Quantum free energy of three quartic wells in a row at T = 1/2

With ħ and Boltzmann's constant 1, H = (p_x² + p_y² + p_z²)/2 + V on the whole of space, and V = −(1/2)x² − (1/2)xy − (1/2)y² − (1/2)yz − (1/2)z² + (1/4)x⁴ + (1/4)y⁴ + (1/4)z⁴. Bound F = −T ln Z, where Z = tr e^(−H/T).

Bounds are rounded outwards (lower ones down, upper ones up), and the gaps between them come from the printed numbers, unless stated otherwise.

Take a Gaussian state centred at 0 with covariances [8/11, 3/11, 1/11; 3/11, 8/11, 3/11; 1/11, 3/11, 8/11] in position and [2/3, −1/12, 0; −1/12, 3/4, −1/12; 0, −1/12, 2/3] in momentum. By Wick, ⟨x⁴⟩ = 192/121, ⟨y⁴⟩ = 192/121, ⟨z⁴⟩ = 192/121, ⟨x²⟩ = 8/11, ⟨xy⟩ = 3/11, ⟨y²⟩ = 8/11, ⟨yz⟩ = 3/11 and ⟨z²⟩ = 8/11, so ⟨H⟩ = 25/24 + 48/121 + 48/121 + 48/121 − 4/11 − 3/22 − 4/11 − 3/22 − 4/11 = 2521/2904. The covariances' product has eigenvalues (n + ½)² = 7/22, 14/33, 15/22, and those Bose occupations give the entropy S = Σ[(n + 1)ln(n + 1) − n ln n] ≈ 1.4293. Any state has ⟨H⟩ − TS ≥ F (Gibbs–Bogoliubov), so F ≤ 0.1535.

Oscillator states |n,m,l⟩ of frequencies 1, 1 and 1 have ⟨H⟩ = (3/8)n² + (3/8)m² + (3/8)l² + (3/8)n + (3/8)m + (3/8)l + 9/16, whose lowest values are 0.563, 1.313, 1.313, 1.313, 2.063, 2.063, 2.063. By Peierls's inequality their Boltzmann factors sum to at most Z, so all those with n, m, l ≤ 9 together give F ≤ 0.2467.

From below, V = (5/14)x² − (1/2)xy + (1/2)y² − (1/2)yz + (5/14)z² − 121/49 + P with P = (1/4)(x² − 12/7)² + (1/4)(y² − 2)² + (1/4)(z² − 12/7)² ≥ 0. Dropping P lowers every level, and leaves a harmonic well with floor −121/49, Hessian [5/7, −1/2, 0; −1/2, 1, −1/2; 0, −1/2, 5/7] and ω² = (12 − √102)/14, 5/7, (12 + √102)/14. The floor plus Σ T ln(2 sinh(ω/2T)), about −2.4694 − 0.1414 + 0.3206 + 0.5859, gives F ≥ −1.7043.

Another split, picked for its gap in a larger basis, is V = x² − (1/2)xy + y² − (1/2)yz + z² − 27/4 + P with P = (1/4)(x² − 3)² + (1/4)(y² − 3)² + (1/4)(z² − 3)². Now keep P, and let Π project on the harmonic well's states of few quanta. The levels of ΠHΠ bound F from above. Replacing P by the smaller PΠ(ΠPΠ)⁻¹ΠP (Bazley–Fox) bounds it from below, and changes only finitely many harmonic levels, so the rest sum exactly. Gaps are relative to the estimated mean energy above V's minimum, Δ ≈ 2.78.
quanta | states | F ≥ | F ≤ | gap/Δ | time
1 | 4 | −2.952 | 0.435 | 122% | 0.01 s
2 | 10 | −1.949 | 0.129 | 75% | 0.02 s
3 | 20 | −1.011 | −0.020 | 36% | 0.02 s
4 | 35 | −0.418 | −0.090 | 12% | 0.04 s
6 | 84 | −0.185 | −0.140 | 1.6% | 0.1 s
8 | 165 | −0.1623 | −0.1551 | 0.26% | 0.3 s
11 | 364 | −0.15918 | −0.15853 | 0.023% | 2 s
14 | 680 | −0.158946 | −0.158882 | 0.0023% | 6 s
With 84 states the first levels lie in [0.244, 0.254], [0.45, 0.52], [1.07, 1.11], [1.12, 1.19], [1.43, 1.48], [1.61, 1.64], [1.81, 1.99]. With the first split, 84 states would leave an unrounded gap of 16% of Δ. That split's harmonic bound beats the first row's lower bound.

These are the bounds on F over a range of temperatures, with each simple method's parameters chosen anew.
T | harmonic: F ≥ | 680 states | Gaussian: F ≤ | Peierls: F ≤
1 | −3.200 | [−1.316, −1.315] | −0.885 | −0.869
1/2 | −1.705 | [−0.159, −0.158] | 0.154 | 0.247
1/4 | −1.264 | [0.154, 0.155] | 0.395 | 0.506
1/8 | −1.144 | [0.231, 0.232] | 0.430 | 0.508